A particle in a polyiamond of 46 triangles

·· ▼A ▲B ·· ·· ·· ·· ·· ·· ·· ·· ·· ··
·· ▲C ▼D ▲E ·· ▲F ·· ▲G ·· ·· ·· ·· ··
·· ▼H ▲I ▼J ▲K ▼L ▲M ▼N ▲O ·· ·· ·· ··
·· ·· ▼P ▲Q ▼R ▲S ▼T ▲U ▼V ▲W ▼X ▲Y ▼Z
▲a ▼b ▲c ▼d ▲e ▼f ▲g ▼h ▲i ▼j ▲k ·· ··
·· ·· ▼l ▲m ▼n ▲o ▼p ▲q ▼r ▲s ·· ·· ··
·· ·· ·· ·· ·· ▼t ·· ·· ·· ·· ·· ·· ··

These equilateral triangles of side 1 are joined along their common edges. Bound the lowest eigenvalue λ₁ of the continuum −∇² with hard walls. Which corners limit the accuracy?

Bounds are rounded outwards (lower ones down, upper ones up), and the tabulated levels μ are rounded down. Gaps come from the printed bounds.

The area is 23√3/2, so Faber–Krahn gives λ₁ ≥ 0.9121. Along the three lattice directions, chord lengths ℓ are at most (6, 6, 5) in S and f; (6, 5, 5) in T and e; (6, 6, 4) in R and g. Each chord costs at least π²/ℓ², |∇ψ|² is 2/3 of the three squared derivatives' sum, and no triangle, listed or not, has a smaller Σ1/ℓ² than the first, so λ₁ ≥ (2π²/3)(1/36 + 1/36 + 1/25) ≥ 0.6287.

Crouzeix–Raviart functions are linear on each triangle and match only at edge midpoints. Their lowest level μ obeys μu = 16u − 4s, where s sums u over the other edges of an edge's two triangles. By Collatz–Wielandt, the largest s/u for any positive u on the 55 inner edges bounds μ from below:

edge | u | s | s/u ≤
AB | 2 | 5 | 2.500
BD | 5 | 2 + 6 + 10 = 18 | 3.600
CD | 6 | 5 + 6 + 10 = 21 | 3.500
CH | 6 | 6 + 16 = 22 | 3.667
DE | 10 | 5 + 6 + 23 = 34 | 3.400
EJ | 23 | 10 + 29 + 46 = 85 | 3.696
FL | 29 | 53 + 55 = 108 | 3.725
GN | 21 | 48 + 29 = 77 | 3.667
HI | 16 | 6 + 29 + 23 = 58 | 3.625
IJ | 29 | 23 + 16 + 23 + 46 = 108 | 3.725
IP | 23 | 16 + 29 + 40 = 85 | 3.696
JK | 46 | 23 + 29 + 53 + 67 = 172 | 3.740
KL | 53 | 29 + 46 + 67 + 55 = 197 | 3.717
KR | 67 | 46 + 53 + 67 + 84 = 250 | 3.732
LM | 55 | 29 + 53 + 48 + 74 = 204 | 3.710
MN | 48 | 21 + 55 + 74 + 29 = 179 | 3.730
MT | 74 | 55 + 48 + 89 + 83 = 275 | 3.717
NO | 29 | 21 + 48 + 37 = 106 | 3.656
OV | 37 | 29 + 65 + 44 = 138 | 3.730
PQ | 40 | 23 + 67 + 58 = 148 | 3.700
QR | 67 | 67 + 40 + 58 + 84 = 249 | 3.717
Qd | 58 | 40 + 67 + 44 + 65 = 216 | 3.725
RS | 84 | 67 + 67 + 89 + 91 = 314 | 3.739
ST | 89 | 74 + 84 + 91 + 83 = 332 | 3.731
Sf | 91 | 84 + 89 + 81 + 86 = 340 | 3.737
TU | 83 | 74 + 89 + 65 + 79 = 307 | 3.699
UV | 65 | 37 + 83 + 79 + 44 = 243 | 3.739
Uh | 79 | 83 + 65 + 80 + 66 = 294 | 3.722
VW | 44 | 37 + 65 + 24 + 37 = 163 | 3.705
WX | 24 | 44 + 37 + 7 = 88 | 3.667
Wj | 37 | 44 + 24 + 45 + 22 = 135 | 3.649
XY | 7 | 24 + 2 = 26 | 3.715
YZ | 2 | 7 | 3.500
ab | 6 | 19 | 3.167
bc | 19 | 6 + 44 + 21 = 71 | 3.737
cd | 44 | 58 + 19 + 21 + 65 = 163 | 3.705
cl | 21 | 19 + 44 + 15 = 78 | 3.715
de | 65 | 58 + 44 + 81 + 60 = 243 | 3.739
ef | 81 | 91 + 65 + 60 + 86 = 302 | 3.729
en | 60 | 65 + 81 + 32 + 44 = 222 | 3.700
fg | 86 | 91 + 81 + 80 + 68 = 320 | 3.721
gh | 80 | 79 + 86 + 68 + 66 = 299 | 3.738
gp | 68 | 86 + 80 + 47 + 38 = 251 | 3.692
hi | 66 | 79 + 80 + 45 + 42 = 246 | 3.728
ij | 45 | 37 + 66 + 42 + 22 = 167 | 3.712
ir | 42 | 66 + 45 + 27 + 19 = 157 | 3.739
jk | 22 | 37 + 45 = 82 | 3.728
lm | 15 | 21 + 32 = 53 | 3.534
mn | 32 | 60 + 15 + 44 = 119 | 3.719
no | 44 | 60 + 32 + 47 + 25 = 164 | 3.728
op | 47 | 68 + 44 + 25 + 38 = 175 | 3.724
ot | 25 | 44 + 47 = 91 | 3.640
pq | 38 | 68 + 47 + 27 = 142 | 3.737
qr | 27 | 42 + 38 + 19 = 99 | 3.667
rs | 19 | 42 + 27 = 69 | 3.632

So μ ≥ 16 − 4×86/23 = 24/23, from JK. Liu's bound 1/λ₁ ≤ 1/μ + (0.1893h)² allows for what such functions miss on triangles of side h. With h = 1 it gives λ₁ ≥ 1.005. From above, take a continuous piecewise linear ψ with these values on the lattice with h = 1/2, where dots lie on the wall:

     ·   ·   ·
       ·   0   ·
         ·   0   ·       ·       ·
       ·   1   1   ·   ·   ·   ·   ·
     ·   1   2   3   ·   3   ·   2   ·
       ·   2   5   7   9   9   8   5   ·
         ·   4   9  13  15  15  12   7   ·   ·   ·   ·   ·
           ·   7  13  18  19  17  13   7   2   0   0   ·
     ·   ·   ·  10  17  20  20  17  11   6   ·   ·   ·
   ·   0   2   7  13  17  19  17  13   7   2   ·
 ·   ·   ·   4   8  12  14  14  12   7   ·   ·   ·
           ·   3   6   8   9   7   5   2   ·
             ·   ·   ·   3   ·   ·   ·   ·   ·
                       ·   ·
                         ·

With Σψ² = 6785 and Σψψ′ = 18587 over neighbouring pairs, λ₁ ≤ 32(20355 − 18587)/(20355 + 18587) ≤ 1.453. On finer meshes, the same two methods give:

h | edges | μ | lower | upper | gap/upper | time
1/2 | 248 | 1.247 | 1.233 | 1.442 | 14% | 20 ms
1/4 | 1048 | 1.298 | 1.294 | 1.373 | 5.8% | 30 ms
1/8 | 4304 | 1.318 | 1.317 | 1.349 | 2.4% | 90 ms
1/16 | 17440 | 1.327 | 1.326 | 1.340 | 1.0% | 0.9 s (also bounding λ₂ to λ₅)

The finest mesh also proves λ₂ ≥ ρ = 3.04. For a normalized trial state u of energy Λ < ρ and a field σ with div σ = −Λu, let η² = ∫|σ − ∇u|². Lehmann–Goerisch gives 1/λ₁ ≤ 1/Λ + ρη²/(Λ²(ρ − Λ)).

degree | triangles | η² | lower | upper Λ | gap/upper | time
2 | 184 | 0.024 | 1.308 | 1.350 | 3.1% | 20 ms
4 | 184 | 0.0060 | 1.326 | 1.337 | 0.82% | 30 ms
2 | 384, graded | 0.0031 | 1.3302 | 1.3358 | 0.42% | 30 ms
4 | 584, graded | 2.83×10⁻⁵ | 1.333021 | 1.3330723 | 0.0038% | 0.1 s

At a corner of angle θ, ψ grows as r to the power 180°/θ. With degree 4 and no grading, the small triangles that touch singular corners hold these shares of η²:

corner shared by | angle | exponent | share
PQbcd | 300° | 3/5 | 26.5%
FGLMN | 300° | 3/5 | 22.1%
EFJKL | 300° | 3/5 | 20.7%
ijkrs | 300° | 3/5 | 15.6%
WXYjk | 300° | 3/5 | 5.6%
opqt | 240° | 3/4 | 3.3%
mnot | 240° | 3/4 | 2.7%
OVWX | 240° | 3/4 | 2.6%
the other seven together | – | – | 0.5%

The rest of the mesh holds 0.4%.